A nuclear rotor with a frozen quasiparticle at spin 13/2: bounds from sums of squares

A rigid core with rotational constants a_k = 3, 2, 5 carries a fixed angular momentum j = (0, 0, 9/2). Its energy is Σ a_k (S_k − j_k)², less the constant 101.25. On the 14 states of S = 13/2, with [S_x, S_y] = iS_z,
H = 3 S_x² + 2 S_y² + 5 S_z² − 45 S_z.
Bound the lowest eigenvalue E.

Bounds are rounded outwards (lower ones down, upper ones up). Gaps and percentages come from the printed numbers, unless stated otherwise.

A coherent state along the unit vector n has ⟨S_x²⟩ = 39 n_x² + 3.25, so ⟨H⟩ = 117 n_x² + 78 n_y² + 195 n_z² − 292.5 n_z + 32.5. At n = (0, 0, 1), E ≤ −65.000. At the unrounded minimum the curvatures of ⟨H⟩/S are 9.000 and 21.00, so harmonic fluctuations would lower its −65.0000 by (√21.00 − √9.000)²/4, to −65.6261 (uncertified). With m the projection on the unrounded best n, the states m = 11/2 and 9/2 lie 15.0 and 35.0 above m = 13/2, and |⟨13/2|H|9/2⟩| ≈ 4.42. Mixing m ≥ 9/2 gives E ≤ −65.5485, m ≥ 5/2 gives E ≤ −65.5627 and m ≥ −3/2 gives E ≤ −65.5628.

Berezin–Lieb. H is an integral over coherent-state projectors, which resolve the identity, of a function found by S_x → 7.5 n_x and S_x² → 7.5·8 n_x² − 3.75. So E is at least that function's minimum on the sphere. The function is 180 n_x² + 120 n_y² + 300 n_z² − 337.5 n_z − 37.5. Adding −120 (n² − 1) and completing squares, E ≥ −37.5 + 120 − 168.75²/180 ≥ −75.704.

Real squares. Adding −1.78 times the Casimir S_x² + S_y² + S_z² = 48.75 gives H − 86.775 = 1.22 S_x² + 0.22 S_y² + 3.22 S_z² − 45 S_z. Completing each square, E ≥ 86.775 − 22.5²/3.22 ≥ −70.446. Equality would need the sharp values S_x = 0, S_y = 0 and S_z ≈ 6.99, against ΔS_x ΔS_y ≥ |⟨S_z⟩|/2 ≈ 3.495.

Complex squares are positive too, and bring in the commutators:
A = 1.444 S_x + 0.8 iS_y, A†A = 2.085136 S_x² + 0.64 S_y² − 1.1552 S_z,
B = 3.444 S_z − 22.1, B†B = 11.861136 S_z² − 152.2248 S_z + 488.41.
With −1.556 times the Casimir,
H − 75.855 = 1.444 S_x² + 0.444 S_y² + 3.444 S_z² − 45 S_z = A†A/1.444 + B†B/3.444 + r S_y² − 22.1²/3.444,
where r = 0.444 − 0.8²/1.444 ≈ 0.00079 > 0. So E ≥ 75.855 − 22.1²/3.444 ≥ −65.960.

Diagonalization gives E ≤ −65.562874, which is about 0.563 below the best coherent state's −65.0000. Gaps are shares of that 0.563. The ground state's unrounded moments give ⟨A†A/1.444⟩ ≈ 0.16, ⟨B†B/3.444⟩ ≈ 0.23 and ⟨r S_y²⟩ ≈ 0.0036. The harmonic estimate is too low by 11%. The best sums of squares of polynomials of degree d in the spin give these bounds, beside the (uncertified) moments of their dual solutions. Each row has its own certificate, which isn't printed, so d = 1 can beat the rounded squares above.
d | operators | E ≥ | gap | ⟨S_x²⟩ | ⟨S_y²⟩ | ⟨S_z²⟩ | ⟨S_z⟩ | time
1 | 4 | −65.955196 | 70% | 1.78 | 5.79 | 41.18 | 6.42 | 20 ms
2 | 9 | −65.562882 | 0.0014% | 2.29 | 4.57 | 41.89 | 6.47 | 70 ms
exact | – | −65.562875 | – | 2.29 | 4.57 | 41.89 | 6.47 | –

For other spins, with the linear terms multiplied by S/6.5, the energy, that scale and each method's gap are below. The row S = 13/2 uses the figures above, and the others unrounded ones.
S | E ≤ | scale | Berezin–Lieb | real squares | d = 1 | d = 2
3 | −9.981 | 0.174 | 3435% | 1130% | 166% | ≤0.01%
13/2 | −65.562 | 0.563 | 1801% | 867% | 70% | 0.0014%
13 | −293.891 | 1.39 | 1517% | 738% | 34% | ≤0.01%
26 | −1238.150 | 3.15 | 1408% | 667% | 17% | ≤0.01%